Sum-rule bounds on the Van Vleck susceptibility of diphosphorus

Diphosphorus, P₂, has a bond of 1.89 Å along z. Ĥ is the Coulomb Hamiltonian of 10 electrons (20 more are frozen) in 10 orbitals: 4σg² 4σu² 5σg² 2πu⁴ of Hartree–Fock (RHF) in aug-cc-pVDZ, and the 5 virtual combinations spanning their coupled response to a magnetic field along x. Its rounded integrals define a finite-basis problem, not the continuum one. Energies are in Eh, with totals counted from E(RHF) = −681.470 Eh. The Fock levels are 4σg −0.909, 4σu −0.609, 5σg −0.410, 2πu −0.373, v₁ 0.025, v₂ 0.334, v₃ 0.358, v₄ 0.443 and v₅ 0.784. Percentages are uncertified weights of vectors in excitations i → a of the RHF determinant (only the largest are listed).

ψ is the lowest of 2584 ¹Ag states (in D₂h). An excited state n, at ω above it, has strength s = |⟨n|L_x|ψ⟩|², with the electrons' angular momentum taken about the centre of nuclear charge. Bound ξ_xx = ½Σs/ω in atomic units, from the sums m_k = Σsωᵏ, which are expectation values in ψ, and a sharp floor under ω. Bounds are rounded outwards. Widths are taken from the printed bounds; other table entries, intermediate steps and diagnostics use unrounded values.

L_x takes ψ into 2484 excited ¹B₃g states, as 64% 5σg → v₁, 13% 2πu → v₂ and 7.2% 2πu → v₄. The lowest (92% 5σg → v₁) has ω ≥ Δ = 0.174. Both ψ and Δ come from an untimed diagonalization, and are then verified. The sums are m₀ = 5.44241, m₁ = 1.88912, m₂ = 0.998295 and m₃ = 0.729955. Putting every ω at Δ gives Unsöld's ξ_xx ≤ ½m₀/Δ = 2.7212/0.174 ≈ 15.7. The mean is a₁ = m₁/m₀ = 0.34711, so by convexity ξ_xx ≥ 2.7212/0.34711 ≈ 7.83. With the variance b₁² = m₂/m₀ − a₁² ≈ 0.06294, the worst case is a 2×2 matrix with elements a₁, b₁ and a* that has one level at Δ. That needs a* = 0.174 + 0.06294/(0.34711 − 0.174) ≈ 0.5376, so ξ_xx ≤ 2.7212/(0.34711 − 0.06294/0.5376) ≈ 11.83. From m₃ the true element is a₂ ≈ 0.7722, and 2.7212/(0.34711 − 0.06294/0.7722) ≈ 10.2 is a lower bound again. In general the sums through m_2k fix k Lanczos steps, and ξ_xx = ½m₀/(a₁ − b₁²/(a₂ − b₂²/…)). As the derivatives of 1/ω alternate in sign, this is too low when cut off after a_k (Gauss), and too high when closed by the a* that puts a pole at Δ (Radau):
k | a_k | b_k | a* | ξ_xx ≥ | ≤ | width/middle
1 | 0.3471 | 0.2509 | 0.5376 | 7.83 | 11.83 | 41%
2 | 0.7722 | 0.4681 | 1.108 | 10.2 | 11.5 | 12%
3 | 1.347 | 0.5074 | 1.248 | 11.15 | 11.41 | 2.3%
4 | 1.806 | 0.7745 | 1.249 | 11.314 | 11.386 | 0.63%
5 | 1.867 | 0.9045 | 1.500 | 11.355 | 11.381 | 0.23%
6 | 2.180 | 0.9291 | 1.444 | 11.3699 | 11.3781 | 0.072%
7 | 2.832 | 1.132 | 1.096 | 11.3731 | 11.3766 | 0.031%

The 7 steps take 48 ms. At k = 2, Gauss puts the rounded strengths 4.480 at 0.231 and 0.962 at 0.888, and Radau 3.411 at 0.174, 1.934 at 0.596 and 0.098 at 1.457. The uncertified spectrum's main lines are 3.34 at 0.175 (92% 5σg → v₁), 0.482 at 0.444 (61% 2πu → v₂) and 0.522 at 0.581 (88% 2πu → v₄). Radau's pole at Δ gives 86% of its bound, and the real level 84% of ξ_xx. The upper side has 6.7% of the unrounded slack.

For comparison, coupled Hartree–Fock with all electrons and all of aug-cc-pVDZ gives ξ_xx = 13.3 (uncertified).